Building a superpotential for the Buckingham polarization potential, one function at a time

In the continuum in three dimensions, H = −∇² + V(r) (ħ = 1, mass ½), with V(r) = −80/(1 + r²)². Bound the lowest level E with ℓ = 0 and with ℓ = 1 by factorizing H. Errors are relative to the binding energy.

Bounds are rounded outwards (lower ones down, upper ones up). Errors come from the printed numbers, unless stated otherwise; those marked "under" are worst cases, rounded up.

For ℓ = 0 and any φ(r), let A = d/dr − 1/r + φ. On reduced radial functions H = A†A + L, where L = V + φ′ + 2φ/r − φ², so E ≥ inf L (Barta), as A†A ≥ 0. If the solution of Au = 0 has a finite norm and energy, it gives the upper bound ⟨L⟩. Maximizing inf L is a convex problem. Of 27 candidate terms, each step adds the one that does best and can be rounded and proved in interval arithmetic, with near ties going to the shorter formula. A few of the others, picked by rank, are compared with it, using unrounded and uncertified optima. The tables give each step's bounds, L at a few radii, and the time to round and prove the lower bound. Errors are measured from the middle of the node count's interval.

1. Alone, r/(1 + r²) leaves an error of 1.2%. Using r e^(−r²) instead would make it 1.6 times as large, and using r/√(0.25 + r²) instead would make it 2.9 times as large. With φ = 11r/(1 + r²), L = 33/(1 + r²) − 80/(1 + r²)² − 143r²/(1 + r²)² ≥ −48.02, tightest at r ≈ 0.38. Here u = r (1 + r²)^(−11/2).
2. Adding r/√(1 + r²) removes 97% of the error. That gain would be 75% as large with r e^(−4r²), under 1% with 1/√r and under 1% with a constant. With φ = 5.9r/(1 + r²) + 4.95r/√(1 + r²), L = 14.85/√(1 + r²) + 17.7/(1 + r²) − 24.5025r²/(1 + r²) − 63.36r²/(1 + r²)^(3/2) − 80/(1 + r²)² − 46.61r²/(1 + r²)² ≥ −47.451, tightest at r ≈ 0 and 0.52. Here u = r (1 + r²)^(−2.95) exp(−4.95√(1 + r²)).
3. Adding r e^(−r²) removes 98% of the error. That gain would be 78% as large with r/√(0.25 + r²), 36% with e^(−r) and 21% with 1/r. With φ = 6.6r/(1 + r²) + 4.84r/√(1 + r²) − 0.58525r e^(−r²), L = 14.52/√(1 + r²) + 19.8/(1 + r²) − 23.4256r²/(1 + r²) − 68.728r²/(1 + r²)^(3/2) − 80/(1 + r²)² − 56.76r²/(1 + r²)² − 1.75575e^(−r²) + 1.1705r²e^(−r²) + 5.66522r²e^(−r²)/√(1 + r²) + 7.7253r²e^(−r²)/(1 + r²) − 0.3425175625r²e^(−2r²) ≥ −47.43576, tightest at r ≈ 0.26 and 0.65.

A validated node count gives −47.4354397 < E < −47.4354396.
step | lower | error | upper | error | L(0.06) | L(0.2) | L(0.35) | L(0.54) | L(0.9) | time
1 | −48.02 | 1.2% | −47.392 | 0.092% | −47.06 | −47.52 | −48.00 | −47.40 | −41.54 | 10 ms
2 | −47.451 | 0.033% | −47.435383 | 0.00012% | −47.449 | −47.439 | −47.439 | −47.450 | −47.167 | 30 ms
3 | −47.43576 | 0.00068% | −47.43543902 | 1.3×10⁻⁶% | −47.43575 | −47.43575 | −47.43573 | −47.43564 | −47.4245 | 80 ms

Refitting without one term multiplies the final unrounded error by 440 (r/(1 + r²)), 1200 (r/√(1 + r²)) and 46 (r e^(−r²)).

For ℓ = 1, L = V + φ′ + 4φ/r − φ².

1. Alone, r/(1 + r²) leaves an error of 2.5%. Using r e^(−r) instead would make it 2.0 times as large, and using r e^(−r²) instead would make it 2.3 times as large. With φ = 10.4r/(1 + r²), L = 52/(1 + r²) − 80/(1 + r²)² − 128.96r²/(1 + r²)² ≥ −30.25, tightest at r ≈ 0.52. Here u = r² (1 + r²)^(−5.2).
2. Adding r/√(4 + r²) removes 99.8% of the error. That gain would be 95% as large with r/(4 + r²). With φ = 8.023r/(1 + r²) + 4.154r/√(4 + r²), L = 20.77/√(4 + r²) + 40.115/(1 + r²) − 17.255716r²/(4 + r²) − 66.655084r²/((1 + r²)√(4 + r²)) − 4.154r²/(4 + r²)^(3/2) − 80/(1 + r²)² − 80.414529r²/(1 + r²)² ≥ −29.5, tightest at r ≈ 0 and 0.65. Here u = r² (1 + r²)^(−4.0115) exp(−4.154√(4 + r²)).
3. Adding r e^(−0.25r²) removes 82% of the error. That gain would be 93% as large with r/(4 + r²). With φ = 8.04r/(1 + r²) + 4.29r/√(4 + r²) − 0.084233r e^(−0.25r²), φ′ = −8.04(1 + r)(r − 1)/(1 + r²)² + 17.16/(4 + r²)^(3/2) + 0.0421165(r² − 2)e^(−0.25r²) and L ≥ −29.49857, tightest at r ≈ 0.46 and 0.85.

A validated node count gives −29.4982582 < E < −29.4982581.
step | lower | error | upper | error | L(0.2) | L(0.35) | L(0.52) | L(0.74) | L(1) | time
1 | −30.25 | 2.5% | −29.425 | 0.25% | −28.73 | −29.70 | −30.24 | −29.29 | −26.24 | 10 ms
2 | −29.5 | 0.0059% | −29.4982557 | 8.3×10⁻⁶% | −29.4996 | −29.4992 | −29.4995 | −29.4994 | −29.4847 | 50 ms
3 | −29.49857 | 0.0011% | −29.49825802 | under 7×10⁻⁷% | −29.49728 | −29.49834 | −29.49852 | −29.49845 | −29.49767 | 0.1 s

At step 3 the dual optimum (uncertified), the lowest-energy distribution that these terms can't rule out, puts probabilities 0.715 and 0.285 at r ≈ 0.430 and 0.844. Its ⟨r⟩ ≈ 0.548 and ⟨V⟩ ≈ −48.5 compare with the true 0.544 and −48.6.

These factorizations alone put the excitation energy between 17.93686 and 17.93751.